Lower bounds from smaller clusters, for charges (−1, −1, −1, +4) of masses (3, 3, 2, 1) in a plane

Four point charges move in a continuous plane, with H = Σ pᵢ²/2mᵢ + Σᵢ<ⱼ qᵢqⱼ/rᵢⱼ and ħ = 1. Particles 1 to 4 have charges −1, −1, −1, +4 and masses 3, 3, 2, 1. E is the bottom of the spectrum, at zero total momentum, with identical particles symmetric in space. Labels such as 14 name groups of particles. Bound E by splitting H.

Bounds are rounded outwards (lower ones down, upper ones up). Gaps, and percentages of them, come from the printed numbers.

If H is split into pieces, E is at least the sum of their ground energies. An attraction −g/r with kinetic energy νk²/2, where the momentum k is conjugate to the separation, has the ground energy −2g²/ν. An isolated pair has ν = 1/mᵢ + 1/mⱼ:
attracting pairs | g | ν | energy alone
14, 24 | 4 | 4/3 | −24
34 | 4 | 1.5 | −64/3

Drop the repulsions (12, 13, 23) and divide each particle's kinetic energy equally among its attractions. Rounded down, the pairs get ν₁₄ = ν₂₄ = 2/3; ν₃₄ = 5/6, so E ≥ −2[2 × 16/(2/3) + 16/(5/6)] = −134.40. Better, particle 4 gives 0.39 to 14, 0.39 to 24 and 0.22 to 34. Then ν₁₄ = ν₂₄ = 0.7233; ν₃₄ = 0.72, and E ≥ −2[2 × 16/0.7233 + 16/0.72] ≥ −132.93.

At zero total momentum p₁ can be eliminated, and any combination Σcₙpₙ with cⱼ − cᵢ = 1 (and c₁ = 0) is conjugate to the separation of i and j. A semidefinite program picks
k₁₄ = 0.57p₂ + 0.58p₃ + p₄, ν₁₄ = 1.012
k₂₄ = −0.57p₂ + 0.43p₄, ν₂₄ = 1.012
k₃₄ = −0.66p₃ + 0.34p₄, ν₃₄ = 1.13
To three decimals, Σνk² is 0.658p₂² + 0.833p₃² + 1.33p₄² + 0.669p₂·p₃ + 0.658p₂·p₄ + 0.667p₃·p₄, and twice the kinetic energy is 0.667p₂² + 0.833p₃² + 1.333p₄² + 0.667p₂·p₃ + 0.667p₂·p₄ + 0.667p₃·p₄. Unrounded, the latter minus the former is positive semidefinite. So E ≥ −2[2 × 16/1.012 + 16/1.13] ≥ −91.56.

A triple can also keep part of a repulsion. Each takes a positive part of the kinetic form, which fixes its three ν (rounded here, with their shares of the isolated values; the rest of each is spent in triples that lack that pair). Its energy is at least inf (hφ)/φ for its Hamiltonian h and any φ > 0 (Barta). Here log φ is a polynomial of 255 terms in compactified distances, and Bernstein expansions verify the infimum. With optimized shares:
124: potential −2.24/r₁₄ − 2.24/r₂₄ + 1/r₁₂, with ν₁₄ = 0.7048 (53%), ν₂₄ = 0.7048 (53%), ν₁₂ = 0.2653 (40%). Its pair 14 alone would have −14.24, and the triple is above −23.988.
134 (and likewise 234): potential −1.76/r₁₄ − 2/r₃₄ + 1/r₁₃, with ν₁₄ = 0.5357 (40%), ν₃₄ = 0.6822 (45%), ν₁₃ = 0.2725 (33%). Its pair 34 alone would have −11.73, and the triple is above −18.304.
So E ≥ −23.988 − 2 × 18.304 ≥ −60.60.

From above, 200 correlated Gaussians give E ≤ −58.06, in ball arithmetic. Relative to that energy:
pieces | E ≥ | gap | seconds
pairs, equal shares | −134.40 | 131% | –
pairs, tuned shares | −132.93 | 129% | –
pairs, mixed momenta | −91.56 | 58% | 0.02
triples | −60.60 | 4.4% | 68
Thus −60.60 ≤ E ≤ −58.06, from the row for triples. Triples close 92% of the gap that pairs leave.

The rest is uncertified. The triples' own trial energies add up to −60.05, so up to about 22% of their gap comes from bounding them, and the rest from the splitting. With the repulsions dropped, the best triples would give about −88.0. In the Gaussian state the repulsion is 8.24 (12) and 14.6 (13, 23), or 68% of the pairs' gap of 33.50. Each triple's mean in that state exceeds its bound. The last column is the loss, relative to |E|, of the best splitting without that triple and its copies.
triple | mean | excess, over all copies | loss without it
124 | −23.182 | 0.806 | 17%
134 (×2) | −17.439 | 1.730 | 31%

The relaxations' optimal ⟨1/r⟩, beside the Gaussian state's:
pairs | coupling | pairs' optimum | triples' optimum | Gaussians
12 | +1 | dropped | 7.9 | 8.24
13, 23 | +1 | dropped | 6.8 | 7.29
14, 24 | −4 | 15.8 | 12 | 12.2
34 | −4 | 14.2 | 11 | 10.4